Two atoms in a one-dimensional trap with a point barrier

Atoms A and B of masses 1 and 1 move on a continuous line, each in a harmonic trap with ħ = ω = 1, at whose centre sits a fixed point barrier C. Pairs repel by gδ(x − x′), with g(AB) = 5, g(AC) = 0.5 and g(BC) = 5. E is the lowest level of even parity.

Bounds are rounded outwards (lower ones down, upper ones up); a tiny safety margin can shift even round values. Gaps come from the printed numbers.

In mass-scaled coordinates this is a plane oscillator, where a pair of reduced mass μ makes a δ line of strength γ = g√μ: 5√(1/2) = 3.5355 for AB, 0.5√1 = 0.50000 for AC and 5√1 = 5.0000 for BC. Each ordering fills a wedge of angle φ, with cos²φ = (1/2) × 1/1² = 1/2 (45.00°) for BAC, cos²φ = (1/2) × 1/1² = 1/2 (45.00°) for ABC and φ = 90° for ACB. Free levels are 1, 3, 3, 3, 5, 5, 5, 5, …, and hard cores on all three pairs give 1 + 180°/90.00° in ACB, so 1 ≤ E ≤ 3.

In the free state with (0, 0) quanta along and across AB, √π V = 3.5355 + 0.50000 + 5.0000 ≈ 9.036, so first order estimates 1 + 9.036/√π = 6.098, beyond even the hard-core value.

Weinstein weakens each line by letting it act on only n Hermite modes. With G their free resolvent, each negative eigenvalue of 1/γ + G(ε) is a level lifted above ε. Take ε = 2.19 and the mode exp(−x²/2), which leaves 1.69 for the motion across. On one line G = Γ(−0.595)/2Γ(−0.095) = 0.1642. Between lines √π G = Σⱼ C(2j, j) 4⁻ʲ cos²ʲφ/(2j + 1 − ε):
AB and AC: −1/1.19 + (1/4)/0.81 + (3/32)/2.81 + (5/128)/4.81 + (35/2048)/6.81 + …, so the whole series gives G = −0.2744
AB and BC: −1/1.19 + (1/4)/0.81 + (3/32)/2.81 + (5/128)/4.81 + (35/2048)/6.81 + …, so G = −0.2744
AC and BC: −1/1.19, so G = −0.4741.
On AB, AC and BC, 1/γ + G = [[0.2828 + 0.1642, −0.2744, −0.2744], [−0.2744, 2.0000 + 0.1642, −0.4741], [−0.2744, −0.4741, 0.2000 + 0.1642]], with eigenvalues −0.0063, 0.678 and 2.30. Of one free level under 2.19, none can stay, so E ≥ 2.19. At 2.24, [[0.491, −0.243, −0.243], [−0.243, 2.208, −0.455], [−0.243, −0.455, 0.408]] lifts zero of one, too few.

Rayleigh–Ritz with polynomials in each wedge's polar coordinates gives upper bounds. Gaps are relative to the shift from 1, about 1.37.
n | trial functions | lower | upper | gap | time
1 | 7 | 2.19 | 2.42 | 17% | 60 ms
2 | 19 | 2.350 | 2.371 | 1.5% | 80 ms
4 | 61 | 2.3640 | 2.3676 | 0.26% | 90 ms
8 | 127 | 2.36654 | 2.36751 | 0.071% | 0.15 s
16 | 271 | 2.36719 | 2.36750 | 0.023% | 0.30 s
32 | 433 | 2.367395 | 2.367493 | 0.0072% | 0.74 s
So 2.367395 ≤ E ≤ 2.367493. Eight modes give 2.029 without AB (whose trial ⟨V⟩ is 0.074), 2.155 without AC (whose trial ⟨V⟩ is 0.165) and 1.871 without BC (whose trial ⟨V⟩ is 0.094).

The same methods enclose the other low levels of this symmetry.
level | free | bounds (lower at n = 8) | all cores hard
second | 3 | [3.653842, 3.653881] | 1 + 180°/45.00° ≈ 5.000 in BAC
third | 3 | [4.2163, 4.2174] | 1 + 180°/45.00° ≈ 5.000 in ABC
fourth | 3 | [4.3371, 4.3388] | 3 + 180°/90.00° ≈ 5.000 in ACB
fifth | 5 | [5.000000, 5.000001] | 1 + 360°/90.00° ≈ 5.000 in ACB
sixth | 5 | [5.60962, 5.60973] | 3 + 180°/45.00° ≈ 7.000 in BAC

Scaling all couplings:
g(AB), g(AC), g(BC) | lower at n = 16 | upper
0.5, 0.05, 0.5 | 1.418208 | 1.418227
2.5, 0.25, 2.5 | 2.10876 | 2.10899
10, 1, 10 | 2.57602 | 2.57634
50, 5, 50 | 2.88398 | 2.88419